Boundary terms in a cluster bound for the attractive Hubbard model on a chain with four-rings, hexagons and six sites per cell at n = 1/4

Spin-½ electrons move on an infinite one-dimensional lattice with sites A, B, C, D, E and F in each cell. Each cell's bonds, with the far end's cell offset in brackets, are of four types:
  α: A–F, D–E(1)
  β: B–D, C–F
  γ: B–F, C–D
  δ: B–F(1), C–D(1)
Coordination numbers are 1 for A and E, 3 for B and C, and 4 for D and F.

  H = −Σ_bonds t T_ij + Σ_sites U d_i,

with T_ij = Σ_σ (c†_iσ c_jσ + h.c.), n_i = n_i↑ + n_i↓ and d_i = n_i↑ n_i↓. Here t = 1 and U = −8. There are n = 1/4 electrons per site, or 3/2 per cell, and e is the ground-state energy per site.

Take the clusters I = B0 D0 F0 F1 and II = A0 B0 C0 F0, with sites numbered 1 to 4 in that order. Sites are named by position, so B1 is site B of cell 1. Which equalities between the means of equivalent operators raise their lower bound on e most, starting from equal weights?

Bounds are rounded outwards (lower ones down, upper ones up), and a tiny safety margin can shift even round values. Gaps and percentages come from the printed numbers.

Averaging a ground state over the lattice's symmetries keeps its energy and gives equivalent terms equal means. The equivalent sites are A ~ E, B ~ C and D ~ F. So if a cluster operator h has the same total coefficient, for each type of term, as one cell of H − μ Σ n_i, then 6e − 1.5μ = ⟨h⟩, which is at least the lowest level λ of h over all sectors of particle number and Sᶻ. Each bound has its own best μ, and a cluster's means refer to a mixture of the lowest states of h with the right density. Cluster I has the bonds β 12, γ 13, δ 14. Cluster II has the bonds α 14, β 34, γ 24. Equal weights on all their symmetric copies give
  h on I = −(T_12 + T_13) − 2 T_14 − (16/3) d_1 − 4(d_2 + d_3 + d_4) − μ[(2/3) n_1 + 0.5(n_2 + n_3 + n_4)],
  h on II = −2 T_14 − (T_24 + T_34) − 16 d_1 − (16/3)(d_2 + d_3) − 4 d_4 − μ[2 n_1 + (2/3)(n_2 + n_3) + 0.5 n_4],
and, adding the two λ, e ≥ −1.5418 at μ ≈ −5.51. The largest sector has 36 states. Some of the means that should agree are (uncertified)
  d_1 in I 0.374, d_2 in II 0.009, d_3 in II 0.009;
  d_2 in I 0.010, d_3 in I 0.010, d_4 in I 0.285, d_4 in II 0.213;
  T_12 in I 0.497, T_34 in II 0.232;
  T_13 in I 0.497, T_24 in II 0.232;
  n_1 in I 1.034, n_2 in II 0.039, n_3 in II 0.039;
  n_2 in I 0.071, n_3 in I 0.071, n_4 in I 0.824, n_4 in II 0.476.

Upper bounds come from trial states. Uncorrelated sites, filled at random so as to minimize just the on-site terms, have energy −1. A BCS state (on-site pair amplitudes up to 0.39) gives e ≤ −1.1679. Matrix-product states of bond dimension 16, 40 and 100 give e ≤ −1.1835, −1.1857 and −1.1859. A gap is the distance from a lower bound to −1.1859, relative to the energy −1 + 1.1859 = 0.1859 gained over the uncorrelated sites.

If operators O₁ and O₂ are equivalent in the lattice, a multiple of O₁ − O₂ may be added to h, and the best one forces ⟨O₁⟩ = ⟨O₂⟩. We write P_ij = c†_i↑ c†_i↓ c_j↓ c_j↑ + h.c. and X_ij = Σ_σ (c†_iσ c_jσ + h.c.) n_i,−σ. For the five types of operator whose means disagree most, among simple ones on up to three orbitals, imposing just the most violated relation gives
  n_1 in I − n_2 in II, with mean 0.995: e ≥ −1.4475;
  n_4 in I − n_3 in I, with mean 0.753: e ≥ −1.4980;
  d_1 in I − d_2 in II, with mean 0.365: e ≥ −1.4793;
  d_4 in I − d_3 in I, with mean 0.275: e ≥ −1.5089;
  X_13 in I − X_24 in II, with mean 0.270: e ≥ −1.5245.
Each step below makes such trials and keeps the best, reoptimizing all coefficients. An arrow is a translation, and ~ another symmetry.
step | O₁ | O₂ | their sites | ⟨O₁⟩, ⟨O₂⟩ before | both after | lower bound | its rise as a share of the starting gap
1 | n_1 in I | n_2 in II | B0 → B0 | 1.034, 0.039 | 0.487 | −1.4475 | 26%
2 | n_4 in I | n_2 in I | F1 ~ D0 | 1.059, 0.050 | 0.303 | −1.4116 | 10%
3 | P_24 in II | P_13 in I | B0 F0 → B0 F0 | 0.532, 0.080 | 0.239 | −1.3907 | 5.9%
4 | n_1 in I | n_3 in II | B0 ~ C0 | 0.606, 0.011 | 0.189 | −1.3793 | 3.2%
5 | n_4 in II | n_3 in I | F0 → F0 | 1.559, 0.074 | 0.389 | −1.3500 | 8.2%
6 | d_3 in II | d_1 in I | C0 ~ B0 | 0.154, 0.107 | 0.103 | −1.3372 | 3.6%
7 | T_34 in II | T_12 in I | C0 F0 ~ B0 D0 | 0.715, 0.320 | 0.524 | −1.3174 | 5.6%
8 | X_24 in II | X_13 in I | B0 F0 → B0 F0 | 0.209, 0.132 | 0.158 | −1.3128 | 1.3%
9 | T_13 in I | T_24 in II | B0 F0 → B0 F0 | 0.411, 0.353 | 0.365 | −1.3094 | 1.0%

At step 6 the largest mismatch, 0.079 between Y_34 in II and Y_12 in I (with Y_ij = Σ_σ (c†_iσ c_jσ + h.c.)(n_i,−σ − n_j,−σ)²), would have gained 0.0004, against 0.0128 for the one kept. Steps 3 and 8 bring in operators that h did not contain. Rounded to three decimals, the final certificate, at μ = −5.238, adds to h
  0.816(n_1 in I − n_2 in II) + 0.138(n_4 in I − n_2 in I) − 0.156(P_24 in II − P_13 in I) + 3.367(n_1 in I − n_3 in II) + 0.609(n_4 in II − n_3 in I) + 5.567(d_3 in II − d_1 in I) + 0.534(T_34 in II − T_12 in I) + 1.943(X_24 in II − X_13 in I) + 0.72(T_13 in I − T_24 in II).
With 0, 1, 2, … electrons the lowest levels are about 0.000, 1.57, 0.001, 1.26, 0.09, 1.87, 0.87, 5.89, 6.95 on I; 0.000, 0.0002, −0.0002, 0.048, 0.30, 1.64, 2.12, 7.26, 7.91 on II. The proved minima give e ≥ [−0.0001 − 0.0002 − 5.238 × 1.5]/6 ≥ −1.3096. A separate certificate, not shown, has less rounded coefficients, and its own minima over all particle numbers give −1.3094.

Optimizing the weights of H's terms imposes 12 relations and gives −1.2901. Whole families, with S_i the spin at i, add to that:
family | more relations | lower bound | share of that gap closed
+ X_ij | 6 | −1.2882 | 1.8%
+ Y_ij | 2 | −1.2883 | 1.7%
+ S_i·S_j | 2 | −1.2885 | 1.5%
+ n_i n_j | 2 | −1.2899 | 0.2%
+ the families on up to two orbitals together | 22 | −1.2882 | 1.8%
The single families' largest mismatches at the optimized weights are X_43 in II 0.208 against X_21 in I 0.204; Y_34 in II 0.386 against Y_12 in I 0.378; S_1·S_2 in I −0.024 against S_3·S_4 in II −0.025; n_3 n_4 in II 0.034 against n_1 n_2 in I 0.033.
The families P_ij, n_i d_j and d_i d_j, with ten relations in all, gain next to nothing alone and have no row. The last row took 0.2 s from a warm start, and the nine chosen relations reach 92% of its gain over their starting point.

The gap 0.1023 of the best bound splits among the terms of H by the difference of their uncertified means:
term | coefficient per site | mean in the bound | in the best trial state | part of the gap
d_i on A and E | −8/3 | 0.0025 | 0.0072 | −0.0125
d_i on B and C | −8/3 | 0.1202 | 0.1163 | 0.0104
d_i on D and F | −8/3 | 0.1573 | 0.1878 | −0.0813
T_ij on α bonds | −1/3 | 0.1355 | 0.1443 | −0.0029
T_ij on β bonds | −1/3 | 0.4871 | 0.3244 | 0.0542
T_ij on γ bonds | −1/3 | 0.4871 | 0.3244 | 0.0542
T_ij on δ bonds | −1/3 | 0.5155 | 0.2745 | 0.0803
These approximate parts add up to 0.1024.

Result: −1.2882 ≤ e ≤ −1.1859, a gap of 55%. The lower bound comes from adding the family X_ij, by a separate certificate that is not shown. The best mean-field energy found, −1.1679, is too high by 0.0180 to 0.1203.